Bounds on the spin states of two spin-1/2 ions joined by a ligand at 135°

The cluster has four orbitals and six electrons, with model parameters in eV:
- ions A and B: orbital d₁ at ε = 1; U = 4
- ligand L: orbitals x and y at ε = −6; U = 4, J = 1.2
Each atom has Σ εᵢnᵢ + U Σ nᵢ↑nᵢ↓, plus Kanamori's (U − 5J/2)nᵢnⱼ − 2J Sᵢ·Sⱼ + J(c†ᵢ↑c†ᵢ↓cⱼ↓cⱼ↑ + h.c.) for each pair of its orbitals. The hopping −t Σσ (c†ᵢσ cⱼσ + h.c.) has t = 1.11 for A(d₁)–L(x); t = −1.11 for B(d₁)–L(x); t = 0.46 for A(d₁)–L(y) and B(d₁)–L(y).

E(S) is this finite model's lowest energy with total spin S, measured from −10 eV, the rounded minimum without hopping. Which spin is lowest, and how much of the Hilbert space does a proof need?

Bounds are rounded outwards (lower ones down, upper ones up, after a tiny safety margin that can shift even round values). Differences and percentages come from the printed numbers.

Write n(s) for an atom with n electrons and spin s. The atomic multiplets used below are
- A and B: 0(0) at 0; 1(1/2) at 1; 2(0) at 6
- L: 2(1) at −11.6; 2(0) at −9.2 and −6.8; 3(1/2) at −12; 4(0) at −12

Sort the states of spin S into classes by the multiplet on each atom, merging classes that differ by a symmetry of the bond pattern. If a state's parts have lengths xₖ, then ⟨H⟩ ≥ Σ fₖxₖ² − 2Σ τₖₗxₖxₗ, where fₖ is class k's atomic energy and τₖₗ, for l < k, is the norm of the hopping between two classes. So this comparison matrix's lowest eigenvalue bounds E(S) from below. The matrix has five classes for S = 0 and three classes for S = 1.

class | A L B | f | τ to earlier rows, S = 0 | τ to earlier rows, S = 1 | x² at the bound, S = 0 | true weight
1 | 1(1/2) 4(0) 1(1/2) | 0 | – | – | 0.863 | 0.883
2 | 2(0) 4(0) 0(0) | 4 | – | no such state | 0.016 | 0.008
3 | 2(0) 3(1/2) 1(1/2) | 5 | 1.70 to 1, 1.70 to 2 | 1.70 to 1 | 0.118 | 0.106
4 | 2(0) 2(1) 2(0) | 10.4 | no such state | 1.70 to 3 | – | –
5 | 2(0) 2(0) 2(0) | 12.8 | 1.70 to 3 | no such state | 0.002 | 0.002
6 | 2(0) 2(0) 2(0) | 15.2 | 1.70 to 3 | no such state | 0.001 | 0.0007

With their entries unrounded, the matrices' lowest eigenvalues are at least −0.627 and −0.547. Next, keep all states below a cut in f. Alone they give an upper bound. Keeping their coupling to the rest, whose own block is replaced by floors from its comparison matrix, gives a lower bound. For S = 0 the cuts keep 1 and 7 of 10 states. The last row is a verified diagonalization, and the others took 0.05 s in all.

method | E(0) | E(1)
classes by charge alone | ≥ −0.624 | ≥ −0.547
classes by multiplet | ≥ −0.627 | ≥ −0.547
cut at 1 eV | [−0.627, 0.001] | [−0.547, 0.001]
cut at 6 eV | [−0.586, −0.553] | [−0.535, −0.522]
all states | [−0.5855, −0.5854] | [−0.5348, −0.5347]

For S = 0 the multiplet bound misses the last row's upper end by 0.0416 eV, or 7.1% of |E(0)|, which measures the gain from hopping. Making the true state's couplings between classes all negative changes nothing, so the slack comes from its parts not attaining the norms and floors. Finer classes needn't help: for S = 0, splitting the charge classes by multiplet lowers the bound. The ground state is a singlet, and the triplet is 50.6 to 50.8 meV higher. Given its upper bound, the rows down to classes by charge alone already exclude the other spin shown.

With every hopping scaled, the bound by multiplet and a numerical eigenvector give these brackets.

factor | E(0) | E(1) | width/|E(0)|
0.25 | [−0.03635, −0.03613] | [−0.03596, −0.03589] | 0.61%
0.5 | [−0.1482, −0.1450] | [−0.14228, −0.14134] | 2.2%
1.5 | [−1.466, −1.317] | [−1.161, −1.116] | 11%
2 | [−2.598, −2.296] | [−1.928, −1.827] | 13%